Casimir inequalities for the spin-1 Heisenberg comb

Each cell n ∈ ℤ has spins aₙ and bₙ of length 1 (ħ = 1), and

H = Σₙ [2 aₙ·aₙ₊₁ + aₙ·bₙ].

Bound the ground-state energy per cell, e, in exact rationals by adding angular momenta.

Bounds and percentage ranges are rounded outwards (lower ends down, upper ends up). The gap and percentages come from the printed bounds.

Averaged over n, let x = ⟨aₙ·aₙ₊₁⟩ and y = ⟨aₙ·bₙ⟩, so that e = 2x + y. A block here is two groups of spins, with one coupling inside each and one between them. The pairs in a group of total length A add up to [A(A + 1) − Σs(s + 1)]/2, and groups of lengths A ≥ B have a scalar product in [−B(A + 1), AB]. A block's lowest level is a linear inequality on the means, and a linear program combines these.

Single bonds give x ≥ −2 and y ≥ −2, so e ≥ −4 − 2 = −6.

Blocks of three spins:
- a₂·(a₁ + a₃) ≥ −1×(2 + 1), so x ≥ −3/2 (the last optimum had −2).
- a₁·(b₁ + a₂) ≥ −1×(2 + 1), so x + y ≥ −3 (was −4).
Then e = x + (x + y) ≥ −3/2 − 3 = −9/2 = −4.5. An optimal point is x = −3/2, y = −3/2.

Blocks of four spins:
- a₂·(a₁ + b₂ + a₃) ≥ −1×(3 + 1), so 2x + y ≥ −4 (was −9/2).
Then e = (2x + y) ≥ −4. An optimal point is x = −1, y = −2. Such blocks of five or six gain nothing in x and y alone.

All two-group blocks of up to six among seven consecutive spins (ordered a₁, b₁, a₂, …), with 10 unknowns, stay at −4.

From above, take products of blocks in which two groups at full length are coupled to their least total spin. The projection theorem gives the moments, and a bond between blocks has their product. Periods of 1, 2, 3 and 4 cells were searched.
- Single spins, repeated every two cells: point a₁, b₂ up and b₁, a₂ down. Then x = −1 and y = −1, so e ≤ −3.
- Pairs: nothing lower was found.
- Up to five spins, repeated every four cells: couple a₂ + b₃ + a₄ (spin 3) with a₃ to total spin 2, pointing down, so that, for example, ⟨a₂·a₃⟩ = −4/3, ⟨aᶻ₂⟩ = −8/9 and ⟨aᶻ₃⟩ = 2/3; point a₁, b₂, b₄ up and b₁ down. Then x = (−2×8/9 − 2×4/3)/4 = −10/9 and y = (−1 − 2×8/9 − 4/3)/4 = −37/36, so e ≤ −13/4 = −3.25.

Numerically, locally translation-invariant density matrices on 7 spins certify e ≥ −3.895 (0.6 s for the best cluster tried), and a matrix-product state of bond dimension 32 certifies e ≤ −3.783 (1 s). The gap between the rational bounds −4 and −13/4 is 0.750, about 20% of |e| ≈ 3.783. By the numerical bounds, the rational lower bound's own error is 14 to 29% of that gap.

The matrix-product state has x = −1.244 and y = −1.296 (uncertified).

With coupling J on the y bonds, e = 2x + Jy. The inequalities above give:

J | optimal x, y | e ≥
0 to 1 | −3/2, −1 | −3 − J
1 to 8 | −1, −2 | −2 − 2J